Raising a lower bound a few operators at a time: 6 electrons in 5 orbitals of the molecule C=C(CN)OC with the three bonds at C1 each 32° out of plane

The molecule C₄H₉NO (SMILES C=C(CN)OC, with its heavy atoms numbered from the left), with the three bonds at C1 each 32° out of plane. Bond lengths in Å: C1–C2 1.32; C1–H7 1.07. We keep 6 electrons in 5 atom-centred combinations of RHF/6-31G orbitals, and freeze the other 42. They are 1 = sp(C1→H7), 2 = s(H7), 3 = p(O), 4 = sp(C1), 5 = p(C2).

Let a_p and b_p remove an up and a down electron from orbital p, and E_pq = a_p†a_q + b_p†b_q. Then H = Σ h_pq E_pq + ½ Σ (pq|rs) (E_pq E_rs − δ_qr E_ps) is defined by these rounded integrals, with h_pq = h_qp and (pq|rs) = (qp|rs) = (rs|pq). Any others are set to zero. That can drop small repulsion integrals, apart from their mean field, which we add to h. With that and the rounding, this H is only a model of the active space. Energies are in millihartree.
h11 = −2263, h22 = −1920, h33 = −2166, h44 = −2094, h55 = −1899, h12 = −423, h14 = −69, h15 = −60, h23 = −1, h24 = −6, h25 = −11, h34 = 5, h35 = −110, h45 = 103
(11|11) = 776, (11|22) = 485, (11|33) = 214, (11|44) = 574, (11|55) = 347, (22|22) = 822, (22|33) = 211, (22|44) = 347, (22|55) = 280, (33|33) = 787, (33|44) = 196, (33|55) = 333, (44|44) = 640, (44|55) = 309, (55|55) = 631
(12|12) = 14, (14|14) = 54, (15|15) = 5, (24|24) = 8, (35|35) = 3, (45|45) = 6
(11|12) = −2, (11|13) = 3, (11|14) = 27, (11|15) = −16, (11|24) = −2, (11|34) = −9, (11|35) = −6, (11|45) = 13, (22|12) = 26, (22|13) = 3, (22|14) = 19, (22|15) = −10, (22|24) = −42, (22|25) = 7, (22|34) = −4, (33|12) = 3, (33|13) = 4, (33|14) = −4, (33|23) = −2, (33|24) = −4, (33|25) = 3, (33|34) = −5, (33|35) = −9, (33|45) = 5, (44|12) = −19, (44|14) = 22, (44|24) = 15, (44|25) = −2, (44|34) = −8, (44|35) = −5, (44|45) = 18, (55|13) = 2, (55|14) = −20, (55|15) = −3, (55|25) = −2, (55|35) = −6, (55|45) = 4
(12|14) = 5, (12|24) = −4, (14|24) = −5, (14|45) = 4

E₀ is the lowest energy of this finite-basis H for 6 electrons with total spin 0. ⟨H⟩ is linear in the moments γ_pq = ⟨E_pq⟩ and Γ(pq|rs) = ⟨E_pq E_rs⟩ − δ_qr γ_ps, the spin-free one- and two-electron reduced density matrices (RDMs). As H is real, we can take the state to be real, with γ_pq = γ_qp and Γ(pq|rs) = Γ(rs|pq) = Γ(qp|sr). Minimizing ⟨H⟩ over all values of the moments that meet a chosen set of necessary conditions is a semidefinite program, and gives a lower bound (the variational 2-RDM method, or bootstrap).

Our operators are the excitations E_pq, the triplet excitations M_pq = √6 b_p†a_q, the singlet pairs S_pq = b_q a_p + b_p a_q, the triplet pairs T_pq = √6 a_q a_p, the hole pairs S† and T†, and c_p = √2 a_p and c†. The square roots only clear fractions. Averaging a state over all directions of its spin leaves γ and Γ unchanged, so we always do so, for trial states too. Then γ and Γ determine the averages of our operators' products. Normal ordering gives
⟨S_pq†S_rs⟩ = Γ(pr|qs) + Γ(ps|qr)
For holes, add 2δ_pq w_rs + 2δ_rs w_pq − δ_ps w_rq − δ_rq w_ps to each Γ(pq|rs), where w = δ − γ.

The N-representability conditions that we impose are:
- Sum rules, two for the number of electrons and one for the total spin: Σ γ_pp = 6, Σ_r Γ(pq|rr) = 5γ_pq and Σ_r Γ(pr|rq) = −γ_pq.
- Box bounds: 0 ≤ γ_pp ≤ 2, 0 ≤ Γ(pp|qq) ≤ 4, and any other γ is within ±1 and Γ within ±2.
- ⟨A†A⟩ ≥ 0 for each single operator A above.
- The square O†O has ⟨O†O⟩ ≥ 0 for every real combination O of the operators in a chosen basis, so that their moment matrix ⟨A†B⟩ is positive semidefinite. It has a block for each type of operator, and the constant 1 counts as type E. Complete blocks give the P (S, T), Q (S†, T†) and G (E, M) conditions.

This H is small enough to diagonalize, so we do that first. To make a trial state, we take the main kets of the exact lowest state, and optimize and round their amplitudes. This trial state, which we don't normalize, gives an upper bound. In its kets, pq creates the singlet pair a_p†b_q† + a_q†b_p†, and pp creates a_p†b_p†.
ψ = 100|12 33 44⟩ − 93|12 33 45⟩ + 88|11 33 44⟩ − 87|11 33 45⟩ + 79|22 33 44⟩ − 66|22 33 45⟩ + 35|11 33 55⟩ + 34|12 35 44⟩ + 33|12 33 55⟩ + 30|25 33 44⟩ + 29|11 35 44⟩ + 28|22 35 44⟩ + 27|12 34 55⟩ + 25|11 34 55⟩ + 25|15 33 44⟩ + 21|22 33 55⟩ + 20|22 34 55⟩ + 17|24 33 55⟩ + 16|14 33 55⟩ + 11|11 24 33⟩ − 10|14 22 33⟩ − 9|23 44 55⟩ − 8|13 44 55⟩ + 6|12 44 55⟩ − 5|11 25 33⟩ + 5|11 44 55⟩ − 5|14 25 33⟩ + 5|15 22 33⟩ + 5|22 44 55⟩ + 3|11 24 35⟩ − 3|14 22 35⟩
Its energy is U ≈ −8475.877, and its correlation energy, counted from the determinant of its most occupied natural orbitals, is 42. The orbitals hold 1.06, 0.90, 1.88, 1.37 and 0.79 electrons. By the gap we mean U minus the lower bound, and by a gain or loss a rise or fall of the lower bound. We also solve with complete blocks beforehand, and use that bound and E₀ to judge our progress and decide when to stop.

We start with these operators in the basis:
Complete blocks: E, M, T, T†
The bound is then −8483.34.

At each step we look for single operators or small groups that would rule out the current minimizer, and shortlist them, mainly by cheap estimates that use ψ. We try each candidate by solving again, and keep the one that raises the bound most per operator. Those that we show or work through are picked afterwards: the winner, and a sample that favours large gains and violations. Choices are made before rounding, and ties or very near ties are broken arbitrarily. Gains, losses and computed bounds follow from the rounded gaps, so a very small gain or loss shows as zero. Moments, matrix entries, weights and other diagnostics are each rounded from unrounded values, so they can disagree in the last digits, or show as zero when small. Numbers are computed in floating point unless they are called proved. Proved bounds are rounded outwards, and the windows between them come from the printed numbers, as do percentages. By the minimizer we mean the optimal moments, taken near their analytic centre if they aren't unique.

The dual solution is a certificate: it writes ⟨H⟩ as the bound plus nonnegative terms, such as weighted squares. A term's slack is its value in ψ, so the slacks add up to the gap and show where the bound, or ψ, falls short. In a tight certificate, an operator's square can therefore have a large weight only if the operator nearly annihilates ψ. A certificate's split into squares isn't unique, so squares that we quote in different places can come from different splits. If a square averages to −v at the minimizer, forcing it up to zero should raise the bound by about kv²/2, where k is its stiffness. A new operator often gains more than that, since it allows other squares too. One extra solve gives the stiffness of every square: 1/k = gᵀ(∇²Φ)⁻¹g, where g is the gradient of that average with respect to the independent moments, and Φ = −μ Σ log det is the interior-point solver's barrier, summed over the blocks and scalar inequalities, at the central path's point with μ = gap/200.

Step 1. The gap is 7.46. We try 22 candidates, and show 7.
(a) The minimizer has Γ(14|14) = −0.096 (−0.01 in ψ; coefficient 54 in ⟨H⟩, counting every term with this moment), Γ(11|11) = 0.451 (0.49 in ψ), Γ(14|24) = 0.043 (0.00 in ψ; coefficient −10 in ⟨H⟩), Γ(11|12) = 0.509, Γ(11|22) = 0.589, Γ(12|21) = 0.570 and Γ(44|44) = 0.81. For O = S11 − 0.9 S12 + 0.2 S44,
⟨O†O⟩ = 2Γ(11|11) + 0.81[Γ(11|22) + Γ(12|21)] + 0.08Γ(44|44) − 3.6Γ(11|12) + 0.8Γ(14|14) − 0.72Γ(14|24) = 0.902 + 0.939 + 0.065 − 1.832 − 0.077 − 0.031 = −0.034, against 0.070 in ψ.
Adding S11, S12 and S44 would give the enlarged matrix the lowest eigenvalue −0.021, whose eigenvector's square has stiffness 6300, which suggests a gain of 1.4. They gain 1.30.
(b) The minimizer has Γ(33|33) = 1.751 (1.763 in ψ). For A = S33† and B = S45†,
⟨A†A⟩ = 4 − 4γ33 + 2Γ(33|33) = 0
⟨A†B⟩ = 2Γ(34|35) = 0.079, ⟨B†B⟩ = 2 − γ44 − γ55 + Γ(44|55) + Γ(45|54) = 1.00
So O = A − 0.1B has ⟨O†O⟩ = −0.0058, against 0.0013 in ψ.
Adding S33† and S45† would give eigenvalue −0.0062 and stiffness 41000, so we expect 0.79. They gain 0.89.
(c) The minimizer has Γ(14|14) = −0.10 (−0.01 in ψ; coefficient 54 in ⟨H⟩). For A = S44†, B = S11† and C = S45†,
⟨A†A⟩ = 4 − 4γ44 + 2Γ(44|44) = 0.125
⟨A†B⟩ = 2Γ(14|14) = −0.19, ⟨B†B⟩ = 4 − 4γ11 + 2Γ(11|11) = 0.67
⟨A†C⟩ = −2γ45 + 2Γ(44|45) = 0.36, ⟨B†C⟩ = 2Γ(14|15) = 0.00, ⟨C†C⟩ = 2 − γ44 − γ55 + Γ(44|55) + Γ(45|54) = 1.00
So O = A + 0.3B − 0.3C has ⟨O†O⟩ = −0.055, against 0.067 in ψ.
Adding S11†, S44† and S45† would give eigenvalue −0.048 and stiffness 2100, so we expect 2.4. They gain 2.76.
Gains from other candidates: S12, S22 and S55 → 0.61; S11†, S12† and S44† → 0.87; S33† and S35† → 0.73; S33† and S55† → 0.57.
We keep S11†, S44† and S45†. To see why S44† and S45† go together, note that S44†|12 33 55⟩ = −S45†|12 33 45⟩. These kets have amplitudes 33 and −93 in ψ, so they cancel in S44† − 0.35 S45†. Its square averages to 0.0026 in ψ, against 0.14 for S44† alone. The new certificate has S45† in the square of S44† − 0.36 S45† + 0.1 S11†, with weight 114, and its cross terms with S45† supply 163 of the coefficient 206 of γ45 in ⟨H⟩.

Step 2. The gap is 4.70. We try 17 candidates, and show 8.
Slack in each block or other part of the certificate, leaving out any that rounds to zero: single operators 0.42, E 1.52, M 1.63, S† 0.96, T† 0.17.
The off-diagonal moments that lower the minimizer's energy most, relative to ψ, are Γ(14|14) = −0.05 (−0.01 in ψ; coefficient 54 in ⟨H⟩), γ15 = 0.205 (0.195 in ψ; coefficient −120 in ⟨H⟩), γ35 = 0.383 (0.377 in ψ; coefficient −220 in ⟨H⟩) and Γ(11|15) = 0.110 (0.092 in ψ; coefficient −32 in ⟨H⟩).
The minimizer has Γ(12|12) = 0.374 (0.388 in ψ; coefficient 14 in ⟨H⟩) and Γ(33|33) = 1.754 (1.763 in ψ). For A = S12†, B = S33†, C = S11† and D = S22†,
⟨A†A⟩ = 2 − γ11 − γ22 + Γ(11|22) + Γ(12|21) = 1.167
⟨A†B⟩ = 2Γ(13|23) = −0.001, ⟨B†B⟩ = 4 − 4γ33 + 2Γ(33|33) = 0
⟨A†C⟩ = −2γ12 + 2Γ(11|12) = −0.878, ⟨B†C⟩ = 2Γ(13|13) = −0.013, ⟨C†C⟩ = 4 − 4γ11 + 2Γ(11|11) = 0.69
⟨A†D⟩ = −2γ12 + 2Γ(12|22) = −1.064, ⟨B†D⟩ = 2Γ(23|23) = −0.015, ⟨C†D⟩ = 2Γ(12|12) = 0.748, ⟨D†D⟩ = 4 − 4γ22 + 2Γ(22|22) = 1.01
So O = A + B + 0.6C + 0.6D has ⟨O†O⟩ = −0.048, against 0.0072 in ψ.
Adding S12†, S22† and S33† would give eigenvalue −0.052 and stiffness 700, so we expect 0.95. They gain 1.61, and separately they gain 0.65, 0.03 and 0.77.
Other candidates:
add | lowest eigenvector of the enlarged matrix | eigenvalue −v | eigenvector's square in ψ | k | kv²/2 | gain
S12† | 0.7 S44† + 0.5 S11† + 0.4 S12† − 0.2 S45† | −0.030 | 0.016 | 900 | 0.41 | 0.65
S12†, S22† | 0.6 S44† + 0.6 S12† + 0.4 S11† + 0.3 S22† + … | −0.047 | 0.0085 | 790 | 0.87 | 0.86
S12†, S22†, S55† | 0.6 S12† + 0.5 S44† + 0.4 S11† + 0.4 S22† + … | −0.054 | 0.010 | 720 | 1.0 | 1.18
S24† | 0.9 S44† − 0.3 S45† + 0.09 S11† + 0.08 S24† | −0.0022 | 0.0071 | 34000 | 0.08 | 0.17
S25† | 0.9 S44† − 0.3 S45† + 0.08 S11† + 0.05 S25† | −0.0012 | 0.0070 | 88000 | 0.06 | 0.12
S33† | 0.8 S33† + 0.6 S44† − 0.3 S45† + 0.07 S11† | −0.019 | 0.0034 | 800 | 0.14 | 0.77
S34† | 0.8 S44† + 0.5 S34† − 0.1 S45† + 0.09 S11† | −0.0013 | 0.0066 | 12000 | 0.01 | 0.02
We keep S33†, which puts a singlet pair into p(O). Note that S33†|12 44 55⟩ = −S45†|12 33 45⟩. These kets have amplitudes 6 and −93 in ψ, so they cancel in S33† − 0.065 S45†. Its square averages to 0.000056 in ψ, against 0.0043 for S33† alone. The new certificate has S33† in the square of S33† − 0.07 S45† + 0.03 S44† + …, with weight 173.

Step 3. The gap is 3.93. We try 15 candidates, and show 8.
Terms with most slack, taking at most one from each block: the square of S44† − 0.36 S45† + 0.1 S11† + … with weight 114 has 1.0; the square of E11 − 0.62 E14 − 0.46 E12 − 0.86 + … with weight 47 has 0.7.
(a) The minimizer has Γ(14|14) = −0.05 (−0.01 in ψ; coefficient 54 in ⟨H⟩). For A = S44†, B = S11†, C = S12† and D = S45†,
⟨A†A⟩ = 4 − 4γ44 + 2Γ(44|44) = 0.141
⟨A†B⟩ = 2Γ(14|14) = −0.090, ⟨B†B⟩ = 4 − 4γ11 + 2Γ(11|11) = 0.691
⟨A†C⟩ = 2Γ(14|24) = 0.007, ⟨B†C⟩ = −2γ12 + 2Γ(11|12) = −0.877, ⟨C†C⟩ = 2 − γ11 − γ22 + Γ(11|22) + Γ(12|21) = 1.17
⟨A†D⟩ = −2γ45 + 2Γ(44|45) = 0.367, ⟨B†D⟩ = 2Γ(14|15) = −0.056, ⟨C†D⟩ = Γ(14|25) + Γ(15|24) = −0.05, ⟨D†D⟩ = 2 − γ44 − γ55 + Γ(44|55) + Γ(45|54) = 1.01
So O = A + 0.8B + 0.5C − 0.3D has ⟨O†O⟩ = −0.050, against 0.043 in ψ.
Adding S12† would give eigenvalue −0.029 and stiffness 880, so we expect 0.37. It gains 0.66.
(b) The minimizer has Γ(12|12) = 0.374 (0.388 in ψ; coefficient 14 in ⟨H⟩) and Γ(11|12) = 0.513 (0.519 in ψ; coefficient −4 in ⟨H⟩). For A = S12†, B = S11† and C = S22†,
⟨A†A⟩ = 2 − γ11 − γ22 + Γ(11|22) + Γ(12|21) = 1.168
⟨A†B⟩ = −2γ12 + 2Γ(11|12) = −0.877, ⟨B†B⟩ = 4 − 4γ11 + 2Γ(11|11) = 0.691
⟨A†C⟩ = −2γ12 + 2Γ(12|22) = −1.065, ⟨B†C⟩ = 2Γ(12|12) = 0.748, ⟨C†C⟩ = 4 − 4γ22 + 2Γ(22|22) = 1.011
So O = A + 0.6B + 0.6C has ⟨O†O⟩ = −0.011, against 0.0029 in ψ.
Adding S12† and S22† would give eigenvalue −0.047 and stiffness 790, so we expect 0.87. They gain 0.84, and separately they gain 0.66 and 0.03.
Gains from other candidates: S12†, S22† and S55† → 1.10; S14† → 0.10; S25† → 0.10; S34† → 0.00; S35† → 0.08; S55† → 0.11.
We keep S12†, which puts a singlet pair into sp(C1→H7) and s(H7). The operator S12† + 1.1 S11† puts an electron into the bonding combination of s(H7) and sp(C1→H7), φ2 + 1.1φ1 (where φ_p is orbital p), which already holds 1.94 electrons. So its square averages to only 0.10 in ψ, against 1.2 for S12† alone. The new certificate has S12† in the square of S44† − 0.36 S45† + 0.21 S11† + 0.09 S12† + …, with weight 105.

Step 4. The gap is 3.27. We try 15 candidates, and show 7.
(a) The minimizer has Γ(12|12) = 0.378 (0.388 in ψ; coefficient 14 in ⟨H⟩) and Γ(11|12) = 0.515 (0.519 in ψ; coefficient −4 in ⟨H⟩). For A = S12†, B = S11† and C = S22†,
⟨A†A⟩ = 2 − γ11 − γ22 + Γ(11|22) + Γ(12|21) = 1.1641
⟨A†B⟩ = −2γ12 + 2Γ(11|12) = −0.8757, ⟨B†B⟩ = 4 − 4γ11 + 2Γ(11|11) = 0.703
⟨A†C⟩ = −2γ12 + 2Γ(12|22) = −1.0671, ⟨B†C⟩ = 2Γ(12|12) = 0.7566, ⟨C†C⟩ = 4 − 4γ22 + 2Γ(22|22) = 1.015
So O = A + 0.6B + 0.6C has ⟨O†O⟩ = −0.0040, against 0.0029 in ψ.
Adding S22† would give eigenvalue −0.010 and stiffness 2800, so we expect 0.14. It gains 0.18.
(b) The minimizer has Γ(25|25) = −0.034 (−0.006 in ψ; coefficient 0 in ⟨H⟩) and Γ(15|25) = −0.019 (0.000 in ψ; coefficient 0 in ⟨H⟩). For A = S45†, B = S55†, C = S22† and D = S12†,
⟨A†A⟩ = 2 − γ44 − γ55 + Γ(44|55) + Γ(45|54) = 1.013
⟨A†B⟩ = −2γ45 + 2Γ(45|55) = 1.102, ⟨B†B⟩ = 4 − 4γ55 + 2Γ(55|55) = 1.216
⟨A†C⟩ = 2Γ(24|25) = 0.018, ⟨B†C⟩ = 2Γ(25|25) = −0.068, ⟨C†C⟩ = 4 − 4γ22 + 2Γ(22|22) = 1.015
⟨A†D⟩ = Γ(14|25) + Γ(15|24) = −0.039, ⟨B†D⟩ = 2Γ(15|25) = −0.038, ⟨C†D⟩ = −2γ12 + 2Γ(12|22) = −1.067, ⟨D†D⟩ = 2 − γ11 − γ22 + Γ(11|22) + Γ(12|21) = 1.16
So O = A − B − 0.9C − 0.8D has ⟨O†O⟩ = −0.10, against 0.020 in ψ.
Adding S22† and S55† would give eigenvalue −0.033 and stiffness 530, so we expect 0.29. They gain 0.44, and separately they gain 0.18 and 0.07.
Gains from other candidates: S13† → 0.01; S14† and S55† → 0.15; S15† → 0.02; S22† and S35† → 0.34; S35† → 0.05.
We keep S22† and S55†. The operator S55† − 1.4 S45† puts an electron into the bonding combination of p(C2) and sp(C1), φ5 − 1.4φ4, which already holds 1.94 electrons. So its square averages to only 0.11 in ψ, against 1.2 for S55† alone. The new certificate has S55† in the square of S44† − 0.59 S45† + 0.21 S55† + 0.11 S11† + …, with weight 84, and its cross terms with S55† supply 41 of the coefficient 206 of γ45 in ⟨H⟩.

Step 5. The gap is 2.833. We try 11 candidates, and show 7.
Slack by part: E 1.38, M 0.70, S† 0.67, T† 0.08.
add | eigenvector | −v | in ψ | k | kv²/2 | gain
S11, S12, S44 | 0.7 S11 − 0.7 S12 + 0.06 S44 | −0.00069 | 0.0092 | 18000 | 0.004 | 0.005
S11, S12, S44, S45 | 0.7 S11 − 0.6 S12 + 0.2 S45 + 0.2 S44 | −0.015 | 0.014 | 2700 | 0.30 | 0.310
S13† | 0.6 S33† + 0.5 S44† + 0.3 S11† − 0.3 S13† + … | −0.00038 | 0.0027 | 8700 | 0.001 | 0.002
S14† | 0.6 S45† + 0.5 S11† − 0.4 S55† + 0.2 S14† + … | −0.0023 | 0.0026 | 5800 | 0.015 | 0.037
S24† | 0.6 S45† − 0.5 S55† − 0.4 S44† − 0.1 S24† + … | −0.00049 | 0.0033 | 12000 | 0.001 | 0.006
S34† | 0.7 S34† + 0.5 S12† + 0.3 S22† + 0.3 S44† + … | −0.0038 | 0.0023 | 4500 | 0.032 | 0.031
S35† | 0.7 S35† − 0.5 S12† − 0.3 S22† − 0.3 S11† + … | −0.0044 | 0.0019 | 4600 | 0.045 | 0.038
We keep S11, S12, S44 and S45. The operator S44 + 1.4 S45 takes an electron from the antibonding combination of sp(C1) and p(C2), φ4 + 1.4φ5, which holds only 0.22 electrons. So its square averages to only 0.41 in ψ, against 1.6 for S44 alone. The new certificate has S44 in the square of S11 − 0.92 S12 + 0.19 S44 + 0.17 S45, with weight 25, and its cross terms with S44 supply 19 of the coefficient 54 of Γ(14|14) in ⟨H⟩.

Step 6. The gap is 2.523. We try 23 candidates, and show 6.
Terms with most slack: the square of S44† − 0.54 S45† + 0.23 S12† + 0.2 S11† + … with weight 71 has 0.38; the square of E22 + 0.63 E11 − 0.34 E55 − 1.49 + … with weight 302 has 0.38.
add | eigenvector | −v | in ψ | k | kv²/2 | gain
S22 | 0.8 S12 − 0.5 S11 − 0.4 S22 − 0.1 S44 + … | −0.0047 | 0.0046 | 21000 | 0.23 | 0.313
S22, S35, S55 | 0.6 S12 − 0.5 S55 − 0.5 S22 − 0.3 S45 + … | −0.030 | 0.0074 | 740 | 0.33 | 0.657
S22, S55 | 0.6 S12 − 0.4 S22 − 0.4 S55 − 0.3 S45 + … | −0.024 | 0.011 | 1000 | 0.29 | 0.645
S35 | 0.7 S11 − 0.7 S12 + 0.2 S44 + 0.06 S35 + … | −0.0023 | 0.0067 | 17000 | 0.045 | 0.063
S55 | 0.6 S11 − 0.6 S12 + 0.4 S45 + 0.3 S55 + … | −0.013 | 0.011 | 1900 | 0.16 | 0.223
S15† | 0.8 S44† + 0.4 S11† − 0.3 S45† + 0.1 S15† + … | −0.0015 | 0.0036 | 13000 | 0.015 | 0.035
We keep S22 and S55. The operator S22 − 0.9 S12 takes an electron from the antibonding combination of s(H7) and sp(C1→H7), φ2 − 0.9φ1, which holds only 0.02 electrons. So its square averages to only 0.031 in ψ, against 0.64 for S22 alone. The new certificate has S22 in the square of S12 − 0.64 S11 − 0.55 S22 − 0.13 S45 + …, with weight 69.

With 13 operators added, the bound is −8477.755 and the gap is 1.878. We stop here, because little is left to gain in this way.

To judge what completing one block would gain, we can add up kv²/2 over the negative eigenvectors that it would have at the last minimizer:
block | lowest eigenvalue | Σ kv²/2 | gain
S | −0.012 | 0.28 | 0.273
S† | −0.0049 | 0.083 | 0.198
Completing every block, which gives all of P, Q and G, would leave a gap of 1.464. Adding the T1 and T2 conditions as well, ⟨O†O + OO†⟩ ≥ 0 for every cubic O, would leave 0.501.

The sum-of-squares certificate for the conditions that we chose, rounded to rational numbers and verified in exact arithmetic, proves E₀ ≥ −8477.756. These are some of its main squares:
weight | operator | slack
374 | E11 − 0.38 E12 + 0.27 E21 − 1.41 + … | 0.32
279 | E22 + 0.47 E12 − 0.38 E21 − 0.72 + … | 0.21
88 | E55 + 0.7 E35 − 0.53 E45 − 0.93 + … | 0.09
71 | M11 − 0.58 M12 + 0.44 M22 + 0.26 M34 + … | 0.21
69 | S12 − 0.64 S11 − 0.55 S22 − 0.13 S45 + … | 0.22
33 | M45 − 0.46 M55 − 0.34 M35 + 0.3 M44 + … | 0.05
The operator E11 − 1.1 E12 takes an electron from the antibonding combination of sp(C1→H7) and s(H7), φ1 − 1.1φ2, which holds only 0.02 electrons. So its square averages to only 0.060 in ψ, against 1.5 for E11 alone.

With the trial state, we have proved −8477.756 ≤ E₀ ≤ −8475.877, a window of 1.879, or 4.5% of ψ's correlation energy. Our earlier diagonalization gave E₀ ≈ −8476.375, so the lower bound is off by 1.381 and the upper by 0.498.